Handy–Bessis bounds for the well x⁶ − 0.1x⁵ + 0.5x⁴

A particle on the whole line has H = ½p² + V, with V = x⁶ − 0.1x⁵ + 0.5x⁴ and ħ = m = 1. Bound the lowest level, E₀.

Bounds, including derived ones, are rounded outwards (lower ones down, upper ones up). Widths come from the printed numbers.

The lowest state has no node, so μₜ = ∫xᵗψ dx are the moments of a positive measure. For a test function h, (H − E)h = R with
  R = −0.5h″ + (x⁶ − 0.1x⁵ + 0.5x⁴ − E)h.
At E = E₀, ∫Rψ dx = 0. Taking h = xᵗ gives
  μₜ₊₆ − 0.1μₜ₊₅ + 0.5μₜ₊₄ − Eμₜ − 0.5t(t − 1)μₜ₋₂ = 0
With μ₀ = 1, in terms of E, μ₁, μ₂, μ₃, μ₄ and μ₅,
  μ₆ = E − 0.5μ₄ + 0.1μ₅
  μ₇ = 0.1E + Eμ₁ − 0.05μ₄ − 0.49μ₅
  μ₈ = 1 − 0.49E + 0.1Eμ₁ + Eμ₂ + 0.245μ₄ − 0.099μ₅
  μ₉ = (1000 − 990E + 30000μ₁ − 4900Eμ₁ + 1000Eμ₂ + 10000Eμ₃ + 495μ₄ + 2351μ₅)/10000

Their Hankel matrix must be positive. For instance,
  μ₄μ₆ − μ₅² = Eμ₄ − 0.5μ₄² + 0.1μ₄μ₅ − μ₅² ≥ 0
  μ₆μ₈ − μ₇² = E − 0.5E² − 0.1E²μ₁ + E²μ₂ − 0.5μ₄ + 0.5Eμ₄ + 0.1μ₅ − 0.05Eμ₅ − E²μ₁² + 0.05Eμ₁μ₄ + 0.99Eμ₁μ₅ − 0.5Eμ₂μ₄ + 0.1Eμ₂μ₅ − 0.125μ₄² + 0.025μ₄μ₅ − 0.25μ₅² ≥ 0
Where that fails, some h has R > 0, which the integral above forbids at E₀. At E = 0.6,
  h = x⁴ − 5x² + 7
  h″ = 12x² − 10
  R = x¹⁰ − 0.1x⁹ − 4.5x⁸ + 0.5x⁷ + 4.5x⁶ − 0.7x⁵ + 2.9x⁴ − 3x² + 0.8
R is positive, with minimum 0.19 at x ≈ 0.616. As h > 0 too, the local energy E + R/h exceeds E, and E₀ > 0.6 (Barta).
At E = 0.93,
  h = x⁶ − 10x⁴ + 35x² − 38
  h″ = 30x⁴ − 120x² + 70
  R = x¹² − 0.1x¹¹ − 9.5x¹⁰ + x⁹ + 30x⁸ − 3.5x⁷ − 21.43x⁶ + 3.8x⁵ − 24.7x⁴ + 27.45x² + 0.34
R is positive, with minimum 0.34 at x = 0. Here h changes sign at x ≈ ±1.41. Kept only where h < 0, so that hR < 0, the test function is a trial state of energy below E, so E₀ < 0.93.
The table has the best bounds found as more moments are used, each with an exactly checked h. Diagonalization guides the search for E. The interval's width is relative to the first excitation energy, E₁ − E₀ ≈ 2.08.

moments up to | matrix size | E₀ | width | seconds
x⁶ | 4 | ≥ −0.1 | — | 0.02
x⁸ | 5 | ≥ −0.1 | — | 0.02
x¹⁰ | 6 | ≥ 0.66 | — | 0.04
x¹² | 7 | [0.67, 0.89] | 0.11 | 0.04
x¹⁴ | 8 | [0.67, 0.782] | 0.054 | 0.05
x¹⁶ | 9 | [0.746, 0.781] | 0.017 | 0.06
x²⁰ | 11 | [0.751, 0.7611] | 0.0049 | 0.09
x²⁴ | 13 | [0.75930, 0.7603] | 4.8×10⁻⁴ | 0.1
x²⁸ | 15 | [0.759624, 0.75972] | 4.6×10⁻⁵ | 0.2
x³² | 17 | [0.759640, 0.7596605] | 9.9×10⁻⁶ | 0.3
x⁴⁰ | 21 | [0.75965783, 0.75965804] | 1.0×10⁻⁷ | 0.5

Any positive factor may multiply both the measure and the test function, which changes the recursion. With moments up to x¹², and factors scaled to the diagonalized state's size:

factor | E₀ | width
exp(−0.4x²) | [0.731, 0.96] | 0.11
exp(−x²) | [0.68, 0.809] | 0.062
exp(−3x²) | [0.57, 1.07] | 0.24
exp(−0.3x⁴) | [0.62, 0.82] | 0.096
exp(−x⁴) | ≤ 0.96 | —
exp(−2x⁴) | ≤ 1.14 | —

With the factor exp(−x²),
  R = −0.5h″ + 2xh′ + (x⁶ − 0.1x⁵ + 0.5x⁴ − 2x² + 1 − E)h
  μₜ₊₆ − 0.1μₜ₊₅ + 0.5μₜ₊₄ − 2μₜ₊₂ + [(2t + 1) − E]μₜ − 0.5t(t − 1)μₜ₋₂ = 0
At E = 0.75,
  h = x⁸ − 0.1x⁷ − 2.8x⁶ + 0.1x⁵ − 4x⁴ + 0.3x³ + 6.5x² + 0.4x + 26.3
  h′ = 8x⁷ − 0.7x⁶ − 16.8x⁵ + 0.5x⁴ − 16x³ + 0.9x² + 13x + 0.4
  h″ = 56x⁶ − 4.2x⁵ − 84x⁴ + 2x³ − 48x² + 1.8x + 13
  R = x¹⁴ − 0.2x¹³ − 2.29x¹² + 0.33x¹¹ − 7.41x¹⁰ + 0.95x⁹ + 26.32x⁸ − 1.725x⁷ − 24.79x⁶ + 0.095x⁵ + 9.15x⁴ + 0.075x³ − 0.975x² + 0.075
R is positive, with minimum 0.042 at x ≈ −0.275. Also h > 0, so E₀ > 0.75.
At E = 0.83,
  h = x⁶ + 10x⁴ − x³ − 8x² − x − 40
  h′ = 6x⁵ + 40x³ − 3x² − 16x − 1
  h″ = 30x⁴ + 120x² − 6x − 16
  R = x¹² − 0.1x¹¹ + 10.5x¹⁰ − 2x⁹ − 4.9x⁸ − 0.7x⁷ − 51.73x⁶ + 5.5x⁵ + 62.7x⁴ − 4.17x³ − 13.36x² + 0.83x + 1.2
R is positive, with minimum 0.27 at x ≈ −0.349. Here h changes sign at x ≈ −1.44 and 1.51, so E₀ < 0.83.

moments up to | E₀ with this factor | width | seconds
x⁶ | ≥ 0.1 | — | 0.02
x⁸ | [0.54, 1.4] | 0.41 | 0.03
x¹⁰ | [0.54, 0.82] | 0.13 | 0.04
x¹² | [0.68, 0.809] | 0.062 | 0.05
x¹⁴ | [0.753, 0.809] | 0.027 | 0.06
x¹⁶ | [0.753, 0.767] | 0.0067 | 0.07
x²⁰ | [0.75925, 0.7609] | 7.9×10⁻⁴ | 0.1
x²⁴ | [0.75944, 0.759684] | 1.2×10⁻⁴ | 0.1
x²⁸ | [0.7596532, 0.759683] | 1.4×10⁻⁵ | 0.2
x³² | [0.7596557, 0.7596589] | 1.5×10⁻⁶ | 0.3
x⁴⁰ | [0.75965792, 0.75965795] | 1.4×10⁻⁸ | 0.5

E₀ is concave in the coefficient of x⁵ in V, with slope ⟨x⁵⟩. The same method gives E₀ ≥ 0.7593368 at −0.13 and E₀ ≥ 0.7598948 at −0.07. The chords to E₀ ≤ 0.75965795 at −0.1 put ⟨x⁵⟩ in [0.0078, 0.0108], and diagonalization gives 0.0093.

Perturbation theory about the oscillator 2x², whose lowest state is exp(−x²), multiplies that state by 1 + h₁ + h₂ + …, with
  h₁ = (120x + 825x² + 80x³ − 1050x⁴ + 48x⁵ − 400x⁶)/4800
Its partial sums, of the terms as rounded, compare with the best bounds on E₀ as follows.

order | energy term | sum | (sum − nearer bound)/(E₁ − E₀)
0 and 1 | 53/64 ≈ 0.8281 | 0.8281 | 0.033
2 | −7803/25600 ≈ −0.3048 | 0.5233 | −0.11
3 | ≈ 2.0202 | 2.5435 | 0.86
4 | ≈ −24.1629 | −21.6194 | −11

Let E* be the lowest level for V = x⁶ − 0.05x⁵ + 0.5x⁴. With test functions exp(−x²) h,
  R = −0.5h″ + 2xh′ + (x⁶ − 0.05x⁵ + 0.5x⁴ − 2x² + 1 − E)h
  μₜ₊₆ − 0.05μₜ₊₅ + 0.5μₜ₊₄ − 2μₜ₊₂ + [(2t + 1) − E]μₜ − 0.5t(t − 1)μₜ₋₂ = 0
  μ₆ = −1 + E + 2μ₂ − 0.5μ₄ + 0.05μ₅
  μ₇ = (−20 + 20E − 1200μ₁ + 400Eμ₁ + 40μ₂ + 800μ₃ − 10μ₄ − 199μ₅)/400
  μ₈ = (11980 − 3980E − 1200μ₁ + 400Eμ₁ − 47960μ₂ + 8000Eμ₂ + 800μ₃ + 17990μ₄ − 399μ₅)/8000
At E = 0.65,
  h = x⁶ − 10x⁴ + 20x² + 59
  h′ = 6x⁵ − 40x³ + 40x
  h″ = 30x⁴ − 120x² + 40
  R = x¹² − 0.05x¹¹ − 9.5x¹⁰ + 0.5x⁹ + 13x⁸ − x⁷ + 101.35x⁶ − 2.95x⁵ − 109x⁴ + 29x² + 0.65
R is positive, with minimum 0.46 at x ≈ 0.729. Also h > 0, so E* > 0.65.
At E = 0.83,
  h = x⁴ − 0.8x² − 3.6
  h′ = 4x³ − 1.6x
  h″ = 12x² − 1.6
  R = x¹⁰ − 0.05x⁹ − 0.3x⁸ + 0.04x⁷ − 6x⁶ + 0.18x⁵ + 7.97x⁴ − 2.136x² + 0.188
R is positive, with minimum 0.023 at x ≈ −0.410. Here h changes sign at x ≈ ±1.53, so E* < 0.83.
Moments up to x⁴⁰ put E* in [0.76000619, 0.76000622], and E* − E₀ in [0.00034824, 0.00034830].